Glauber dynamics of the Ising ferromagnet in a field on the rectangular lattice

Every site of the rectangular lattice (each site has 2 horizontal bonds and 2 vertical bonds) has a spin + or −. A configuration's weight has a factor 4 per horizontal bond with equal spins, 10/9 per vertical bond with equal spins and 5 per +. At rate 1 each site is redrawn given the rest. Bound the generator's least nonzero decay rate Δ, for all large periodic systems whose sides are multiples of 6 cells.

All bounds and ranges are rounded outwards (lower limits down, upper ones up). The percentage width comes from the printed bounds.

Dobrushin's bound. A one-site difference between two coupled copies heals at rate 1. It spreads to a neighbour no faster than its influence, the total variation by which it changes that neighbour's law. So Δ ≥ 1 − Σ influence. Throughout, outside neighbours are treated as independent, even if shared or adjacent, which only adds cases. A site's law, as one neighbour (the partner) changes, with one row for each value of its odds:
other neighbours | odds +:− without the partner | P(+) if the partner is +, − | influence (decimals rounded up)
horizontal bond:
horizontal +, vertical ++ | 2000:81 | 8000/8081, 500/581 | 0.1294
horizontal +, vertical +− | 20:1 | 80/81, 5/6 | 25/162
horizontal +, vertical −− | 81:5 | 324/329, 81/101 | 0.1829
horizontal −, vertical ++ | 125:81 | 500/581, 125/449 | 0.5822
horizontal −, vertical +− | 5:4 | 5/6, 5/21 | 25/42
horizontal −, vertical −− | 81:80 | 81/101, 81/401 | 0.6000
vertical bond:
horizontal ++, vertical + | 800:9 | 8000/8081, 80/81 | 0.0024
horizontal ++, vertical − | 72:1 | 80/81, 324/329 | 76/26649
horizontal +−, vertical + | 50:9 | 500/581, 5/6 | 95/3486
horizontal +−, vertical − | 9:2 | 5/6, 81/101 | 19/606
horizontal −−, vertical + | 25:72 | 125/449, 5/21 | 380/9429
horizontal −−, vertical − | 9:32 | 5/21, 81/401 | 304/8421
With the largest influences rounded up, 1 − (2·3/5 + 2·0.0404) is about −0.28, so it fails.

Pairs. Minus the generator is a sum H of projectors hₓ = 1 − (conditional average over site x), which commute unless adjacent, so H² ≥ H + Σ{h,h′} over bonds. Also {h,h′} ≥ −c(h + h′), with c the two sites' maximal correlation given the rest. The largest distinct values:
bond | their odds without each other | joint weights | c²
horizontal | 81:80, 81:80 | [[6561,1620], [1620,6400]] | 0.360
vertical | 25:72, 25:72 | [[625,1620], [1620,5184]] | 0.0016242
So the largest c on each bond equals the largest influence, and this gains nothing on Dobrushin.

The coefficient of h may depend on the other sites, which h leaves alone. An exact check shows {h,h′} + ah + a′h′ ≥ 0 with these a, listed by the site's odds without its partner, for partner +, −:
vertical bond: 800:9 → 0.003, 0.001; 72:1 → 0.003, 0.001; 50:9 → 0.031, 0.011; 9:2 → 0.037, 0.013; 25:72 → 0.081, 0.027; 9:32 → 0.076, 0.025
horizontal bond: 2000:81 → 0.451, 0.014; 20:1 → 0.452, 0.035; 81:5 → 0.453, 0.06; 125:81 → 0.832, 0.373; 81:80 → 0.823, 0.429; 5:4 → 0.826, 0.403
Over its bonds, a site's a add up, for example, to 2·0.031 + 0.014 + 0.832 = 0.908 amid horizontal +−, vertical ++; 0.011 + 0.037 + 0.035 + 0.826 = 0.909 amid horizontal +−, vertical +−; 2·0.001 + 2·0.453 = 0.908 amid horizontal ++, vertical −−; 2·0.013 + 0.06 + 0.823 = 0.909 amid horizontal +−, vertical −−; 2·0.081 + 2·0.373 = 0.908 amid horizontal −−, vertical ++; 0.027 + 0.076 + 2·0.403 = 0.909 amid horizontal −−, vertical +−; 2·0.025 + 2·0.429 = 0.908 amid horizontal −−, vertical −−. The largest possible sum is 0.909, so Δ ≥ 0.091.

Clusters. A semidefinite program shares the products in H² among the bonds and the connected sets of k sites, so that each set's Σb{h,h′} + Σah is ≥ 0 for every boundary. Then Δ ≥ 1 − Σa, summed over the sets that contain a site.
k | shapes | boundary cases | Δ ≥ (each a constant) | Δ ≥ (each a depends on the neighbours) | unknowns in the latter | seconds
2 | 2 | 42 | fails (≈ −0.28) | 0.0939 | 24 | 0.04
3 | 3 | 312 | 0.00920 | 0.382 | 113 | 0.6
4 | 9 | 2428 | 0.175 | 0.561 | 359 | 25
Without the positive products of non-neighbours, k = 4 gives 0.154.

Upper bound. Δ ≤ ⟨H²⟩/⟨H⟩ for any test function. Take Σεₓuₓ, with u = 1, −1 on +, − and ε of one sign. With dₓ = hₓuₓ, the ratio is 1 + 2Σ_bonds Re(ε*ε′)⟨dd′⟩/Σ_sites |ε|²⟨d²⟩. Each average lies between its extremes over all boundary conditions of a surrounding patch:
patch | ⟨d²⟩ | ⟨dd′⟩ horizontal | ⟨dd′⟩ vertical | Δ ≤
8 sites (0.02 s) | 0.05 to 0.251 | −0.0595 to −0.0072 | −0.00426 to −0.00014 | 0.942
10 sites (0.02 s) | 0.051 to 0.154 | −0.0458 to −0.0072 | −0.00354 to −0.00014 | 0.905
14 sites (0.04 s) | 0.0519 to 0.0858 | −0.0361 to −0.0072 | −0.00129 to −0.00015 | 0.829
20 sites (0.6 s) | 0.0519 to 0.0751 | −0.0123 to −0.0074 | −0.000384 to −0.000158 | 0.799
Per cell, the last is 1 + (−2·0.0074 − 2·0.000158)/(0.0751). So 0.561 ≤ Δ ≤ 0.799, a width of 30% of the upper bound.